Building a superpotential for a string-breaking potential for strangeonium, one function at a time

In the continuum in three dimensions, H = −2∇² + V(r), in GeV and GeV⁻¹, for two quarks of mass 0.5, with V(r) = −0.5/r + 4(1 − e^(−0.05r)). Bound the lowest level E with ℓ = 0 and with ℓ = 1 by factorizing H. Errors are relative to the binding energy below V(∞) = 4.

Bounds are rounded outwards (lower ones down, upper ones up). Errors come from the printed numbers, unless stated otherwise.

For ℓ = 0 and any φ(r), let A = d/dr − 1/r + φ. On reduced radial functions H = 2A†A + L, where L = V + 2(φ′ + 2φ/r − φ²), so E ≥ inf L (Barta), as A†A ≥ 0. If the solution of Au = 0 has a finite norm and energy, it gives the upper bound ⟨L⟩. Maximizing inf L is a convex problem. Of 27 candidate terms, each step adds the one that does best and can be rounded and proved in interval arithmetic, with near ties going to the shorter formula. A few of the others, picked by rank, are compared with it, using unrounded and uncertified optima. The tables give each step's bounds, L at a few radii, and the time to round and prove the lower bound. Errors are measured from the middle of the node count's interval.

1. Alone, a constant leaves an error of 4.8%. Using 1/(10 + r) instead would make it 1.4 times as large, and using e^(−0.1r) instead would make it 1.5 times as large. With φ = 0.4, L = 1.1/r + 3.68 − 4e^(−0.05r) ≥ 0.59, tightest at r ≈ 2.5. Here u = r exp(−0.4r).
2. Adding e^(−0.2r) removes 95% of the error. That gain would be 99% as large with r/(100 + r²), 96% with r/√(100 + r²) and under 1% with 1/r. With φ = 0.75 − 0.624e^(−0.2r), L = 2.5/r + 2.875 − 4e^(−0.05r) − 2.496e^(−0.2r)/r + 2.1216e^(−0.2r) − 0.778752e^(−0.4r) ≥ 0.7385, tightest at r ≈ 0.43 and 3.2. Here u = r exp(−0.75r − 3.12e^(−0.2r)).
3. Adding r e^(−0.04r²) removes 86% of the error. That gain would be 90% as large with 1/(10 + r), 76% with r e^(−0.2r) and 9.8% with 1/r. With φ = 0.805 − 0.677e^(−0.2r) − 0.01033r e^(−0.04r²), L = 2.72/r + 2.70395 − 4e^(−0.05r) − 2.708e^(−0.2r)/r + 2.45074e^(−0.2r) − 0.06198e^(−0.04r²) + 0.0332626r e^(−0.04r²) + 0.0016528r²e^(−0.04r²) − 0.916658e^(−0.4r) − 0.02797364r e^(−0.04r(5 + r)) − 0.0002134178r²e^(−0.08r²) ≥ 0.7448, tightest at r ≈ 1.9 and 4.5.
4. Adding r e^(−0.1r) removes 53% of the error. That gain would be 95% as large with r e^(−0.01r²). With φ = 1.26 − 1.131e^(−0.2r) − 0.0049r e^(−0.04r²) − 0.09746r e^(−0.1r), φ′ = 0.2262e^(−0.2r) + 0.000196(2r² − 25)e^(−0.04r²) + 0.009746(r − 10)e^(−0.1r) and L ≥ 0.74537, tightest at r ≈ 1.7 and 4.8.
5. Adding r e^(−0.01r²) removes 68% of the error. That gain would be 91% as large with 1/(2 + r). With φ = 1.25 − 1.1233e^(−0.2r) − 0.0054r e^(−0.04r²) − 0.0884r e^(−0.1r) − 0.004876r e^(−0.01r²), φ′ = 0.22466e^(−0.2r) + 0.000216(2r² − 25)e^(−0.04r²) + 0.00884(r − 10)e^(−0.1r) + 0.00009752(r² − 50)e^(−0.01r²) and L ≥ 0.74571, tightest at r ≈ 0.97, 3.0 and 5.8.

A validated node count gives 0.74586658 < E < 0.74586659.
step | lower | error | upper | error | L(0.5) | L(1.7) | L(3) | L(4.8) | L(8) | time
1 | 0.59 | 4.8% | 0.786 | 1.2% | 1.98 | 0.65 | 0.60 | 0.76 | 1.14 | 7 ms
2 | 0.7385 | 0.23% | 0.74633 | 0.014% | 0.7389 | 0.7421 | 0.7387 | 0.7484 | 0.8398 | 30 ms
3 | 0.7448 | 0.033% | 0.745898 | 0.00097% | 0.7521 | 0.7448 | 0.7450 | 0.7449 | 0.7721 | 50 ms
4 | 0.74537 | 0.015% | 0.7458684 | 0.000056% | 0.75468 | 0.74537 | 0.74550 | 0.74539 | 0.75215 | 80 ms
5 | 0.74571 | 0.0048% | 0.74586678 | 6.0×10⁻⁶% | 0.74744 | 0.74588 | 0.74572 | 0.74580 | 0.74771 | 0.2 s

Refitting without one term multiplies the final unrounded error by 12 (a constant), 11 (e^(−0.2r)), 16 (r e^(−0.04r²)), 3.4 (r e^(−0.1r)) and 3.2 (r e^(−0.01r²)). At step 5 the dual optimum (uncertified), the lowest-energy distribution that these terms can't rule out, puts probabilities 0.160, 0.653 and 0.187 at r ≈ 0.964, 2.98 and 5.98. Its ⟨r⟩ ≈ 3.22 and ⟨V⟩ ≈ 0.377 compare with the true 3.22 and 0.377.

For ℓ = 1, L = V + 2(φ′ + 4φ/r − φ²).

1. Alone, a constant leaves an error of 4.6%. Using 1/(20 + r) instead would make it 1.3 times as large, and using e^(−0.05r) instead would make it 1.4 times as large. With φ = 0.45, L = 3.1/r + 3.595 − 4e^(−0.05r) ≥ 1.08, tightest at r ≈ 4.4. Here u = r² exp(−0.45r).
2. Adding r e^(−0.05r) removes 99% of the error. That gain would be 99% as large with e^(−0.1r). With φ = 0.098 + 0.09427r e^(−0.05r), L = 0.284/r + 3.980792 − 3.0573e^(−0.05r) − 0.04638084r e^(−0.05r) − 0.0177736658r²e^(−0.1r) ≥ 1.2056, tightest at r ≈ 3.2 and 6.8. Here u = r² exp(−0.098r + 37.708e^(−0.05r) + 1.8854r e^(−0.05r)).
3. Adding r/√(100 + r²) removes 76% of the error. That gain would be 63% as large with r e^(−0.5r). With φ = 0.064 + 0.221r e^(−0.05r) − 1.02894r/√(100 + r²), L = 0.012/r + 3.991808 − 1.79e^(−0.05r) − 0.078676r e^(−0.05r) − 0.097682r²e^(−0.1r) − 10.2894/√(100 + r²) + 0.26340864r/√(100 + r²) + 0.90958296r²e^(−0.05r)/√(100 + r²) − 2.1174350472r²/(100 + r²) + 2.05788r²/(100 + r²)^(3/2) ≥ 1.20701, tightest at r ≈ 3.7 and 8.2.

A validated node count gives 1.2074627 < E < 1.2074628.
step | lower | error | upper | error | L(1) | L(3.2) | L(4.9) | L(7) | L(10) | time
1 | 1.08 | 4.6% | 1.241 | 1.2% | 2.89 | 1.16 | 1.10 | 1.22 | 1.48 | 5 ms
2 | 1.2056 | 0.067% | 1.207487 | 0.00087% | 1.2964 | 1.2056 | 1.2065 | 1.2057 | 1.2197 | 30 ms
3 | 1.20701 | 0.016% | u ∉ L² | – | 1.20741 | 1.20709 | 1.20738 | 1.20740 | 1.21037 | 70 ms

At step 3 the dual optimum (uncertified), the lowest-energy distribution that these terms can't rule out, puts probabilities 0.005, 0.680 and 0.315 at r ≈ 0.898, 3.70 and 8.15. Its ⟨r⟩ ≈ 5.09 and ⟨V⟩ ≈ 0.768 compare with the true 5.07 and 0.768.

These factorizations alone put the excitation energy between 0.46114 and 0.46178.